Heat-bath dynamics of the paths of a 4-state Markov chain

A doubly infinite sequence of the letters a, b, c, d is a stationary Markov chain, whose transition matrix is [[3,1,1,1], [3,2,0,1], [2,1,2,1], [1,2,2,1]]/6. At rate 1 each site is redrawn given all the others. Bound the generator's gap Δ in equilibrium.

All bounds are rounded outwards (lower ones down, upper ones up). The percentage width comes from the printed bounds.

Minus the generator is H = Σhᵢ, with projectors hᵢ = 1 − (conditional average over site i). In each context, with a dot for that site, the odds of a:b:c:d are
9:3:2:1 in a·a
3:2:1:2 in a·b
3:0:2:2 in a·c
3:1:1:1 in a·d
9:6:0:1 in b·a
3:4:0:2 in b·b
3:0:0:2 in b·c
3:2:0:1 in b·d
6:3:4:1 in c·a
1:1:1:1 in c·b
1:0:2:1 in c·c
2:1:2:1 in c·d
3:6:4:1 in d·a
1:4:2:2 in d·b
1:0:4:2 in d·c
1:2:2:1 in d·d
The moves connect all fillings of 2 or more sites, so only constants are invariant.

Path coupling gives Δ ≥ κ if a one-site difference between two copies always heals faster, by κ, than it spreads. The same update rule extends to forbidden configurations, so the copies may pass through those. The difference heals at rate 1, and spreads at the total variation by which it shifts a neighbour's law. When the site beyond is a, b, c, d, that is:
difference | left | right | worst total
a/b | 7/30, 11/48, 3/14, 1/6 | 7/40, 7/36, 2/7, 1/6 | 109/210
a/c | 13/35, 3/8, 11/28, 1/2 | 6/35, 1/8, 3/14, 1/6 | 5/7
a/d | 2/15, 5/48, 1/7, 1/7 | 27/70, 7/24, 2/7, 1/3 | 37/70
b/c | 1/4, 4/9, 1/4, 4/9 | 33/112, 5/18, 1/2, 1/3 | 17/18
b/d | 1/6, 1/6, 1/6, 1/6 | 39/112, 2/9, 4/7, 1/3 | 31/42
c/d | 5/21, 1/3, 1/4, 5/14 | 3/14, 7/36, 3/28, 1/6 | 4/7
So κ = 1 − 17/18 = 1/18.

H² is H plus anticommutators, and only nearby ones can be negative. They obey {hᵢ,hⱼ} ≥ −c(hᵢ + hⱼ), with c the largest canonical correlation below 1 between the two sites, given the rest. The leading cases, one for each nonzero value:
context | joint weights | c²
a··c | [[9,0,6,6], [3,0,0,2], [2,0,4,2], [1,0,4,2]] | 617400x² − 90993x + 320 = 0, x = 0.144
b··a | [[27,9,6,3], [18,12,0,2], [0,0,0,0], [3,6,4,1]] | 201600x² − 30393x + 965 = 0, x = 0.105
b··c | [[9,0,6,6], [6,0,0,4], [0,0,0,0], [1,0,4,2]] | 29400x² − 5845x + 24 = 0, x = 0.195
b··d | [[9,3,3,3], [6,4,0,2], [0,0,0,0], [1,2,2,1]] | 2160x² − 339x + 10 = 0, x = 0.118
c··c | [[6,0,4,4], [3,0,0,2], [4,0,8,4], [1,0,4,2]] | 1960x² − 296x + 1 = 0, x = 0.148
c··d | [[6,2,2,2], [3,2,0,1], [4,2,4,2], [1,2,2,1]] | 1344x² − 184x + 5 = 0, x = (23 + √109)/336
d··a | [[9,3,2,1], [18,12,0,2], [12,6,8,2], [3,6,4,1]] | 0.132
d··b | [[3,2,1,2], [6,8,0,4], [4,4,4,4], [1,4,2,2]] | 762048x² − 108612x + 2747 = 0, x = 0.110
d··c | [[3,0,2,2], [6,0,0,4], [4,0,8,4], [1,0,4,2]] | 144060x² − 33467x + 107 = 0, x = 0.229
d··d | [[3,1,1,1], [6,4,0,2], [4,2,4,2], [1,2,2,1]] | 5292x² − 966x + 25 = 0, x = (23 + √229)/252
So c ≤ 0.479: H² ≥ (1 − 2c)H gives Δ ≥ 0.042.

The transfer matrix on a, b, c, d is [[3,1,1,1], [3,2,0,1], [2,1,2,1], [1,2,2,1]]/6. From x(6x − 1)²(x − 1) = 0 its top eigenvalue is 1, with left vector (62, 35, 28, 25) and right (1, 1, 1, 1). So P(aa) = 31/150, P(ab) = 31/450, P(ac) = 31/450, P(ad) = 31/450, P(ba) = 7/60, P(bb) = 7/90, P(bd) = 7/180, P(ca) = 14/225, P(cb) = 7/225, P(cc) = 14/225, P(cd) = 7/225, P(da) = 1/36, P(db) = 1/18, P(dc) = 1/18, P(dd) = 1/36.

Upper bounds. A test function Σₓe^(ikx)uₓ gives Δ ≤ f/S, its Dirichlet form over its variance, per site. Below, [w] is 1 where the string w occurs and 0 elsewhere. For u = [aa] at k = 0, f sums probability × rate × |change|² over one direction of each move that contributes: a(b→a)a 31/900 × 3/5 × 4; a(b→a)b 31/1350 × 3/8 × 1; a(b→a)d 31/2700 × 1/2 × 1; a(c→a)a 31/1350 × 3/5 × 4; a(c→a)b 31/2700 × 3/8 × 1; a(c→a)c 31/1350 × 3/7 × 1; a(c→a)d 31/2700 × 1/2 × 1; a(d→a)a 31/2700 × 3/5 × 4; a(d→a)b 31/1350 × 3/8 × 1; a(d→a)c 31/1350 × 3/7 × 1; a(d→a)d 31/2700 × 1/2 × 1; b(b→a)a 7/180 × 9/16 × 1; b(d→a)a 7/1080 × 9/16 × 1; c(b→a)a 7/450 × 3/7 × 1; c(c→a)a 14/675 × 3/7 × 1; c(d→a)a 7/1350 × 3/7 × 1; d(b→a)a 1/36 × 3/14 × 1; d(c→a)a 1/54 × 3/14 × 1; d(d→a)a 1/216 × 3/14 × 1. S is the Fourier sum of the covariances at all distances, and both come from unrounded values. The best few distinct bounds from each length of string, with k the best multiple of π/2 or π/3 for each u:
u | mean | covariance at distance 0, 1, … | k | S | f | Δ ≤
[b] | 7/30 | 161/900, 7/300, 7/1800 | 0 | 1057/4500 | 0.1584 | 0.675
[c] | 14/75 | 854/5625, 154/5625, 112/16875 | 0 | 0.22350 | 0.13033 | 0.584
[a] − [c] | 17/75 | 3086/5625, 54/625, 158/16875 | 0 | 0.7415 | 0.4751 | 0.641
[b] − [c] | 7/150 | 0.418, 0.107, 0.0237 | 0 | 0.69110 | 0.35524 | 0.515
[aa] | 31/150 | 0.164, 341/5625, 403/45000 | 0 | 0.3034 | 0.2780 | 0.917
[cc] | 14/225 | 0.0584, 854/50625, 154/50625 | 0 | 938/9375 | 0.0953 | 0.953
Optimizing u on 2, 3, 4 sites (11, 41, 153 parameters, 0.1 s) gives Δ ≤ 0.4917, 0.4890, 0.4888 at k = 0.

Lower bounds. Let εₘ be the least nonzero level of m consecutive terms with the worst fixed boundary. Terms more than 1 apart commute, so their products are ≥ 0, and ‖h‖ ≤ 1. Squaring the block and adding its translates, as Knabe did, then gives Δ ≥ (mεₘ − 1)/(m − 1). Gosset and Mozgunov's weights j(m + 1 − j) on the terms give (25/21)(ε₄ − 1/5) at m = 4. A semidefinite program also finds a γ for which H² − γH splits into positive m-term pieces and positive distant products, so Δ ≥ γ.
m | largest matrix | εₘ ≥ | that boundary | Knabe | Gosset–Mozgunov | unknowns in the program | γ | seconds
2 | 15 | 0.5213 | d…c | 0.0426 | 0.0426 | 73 | 0.448 | 0.1
3 | 56 | 0.4910 | d…c | 0.2365 | 0.265 | 1303 | 0.4852 | 1
4 | 209 | 0.4857 | d…c | 0.314 | 0.340 | – | not run | 0.2

So 0.4852 ≤ Δ ≤ 0.4888, a width of 0.74% of the upper bound.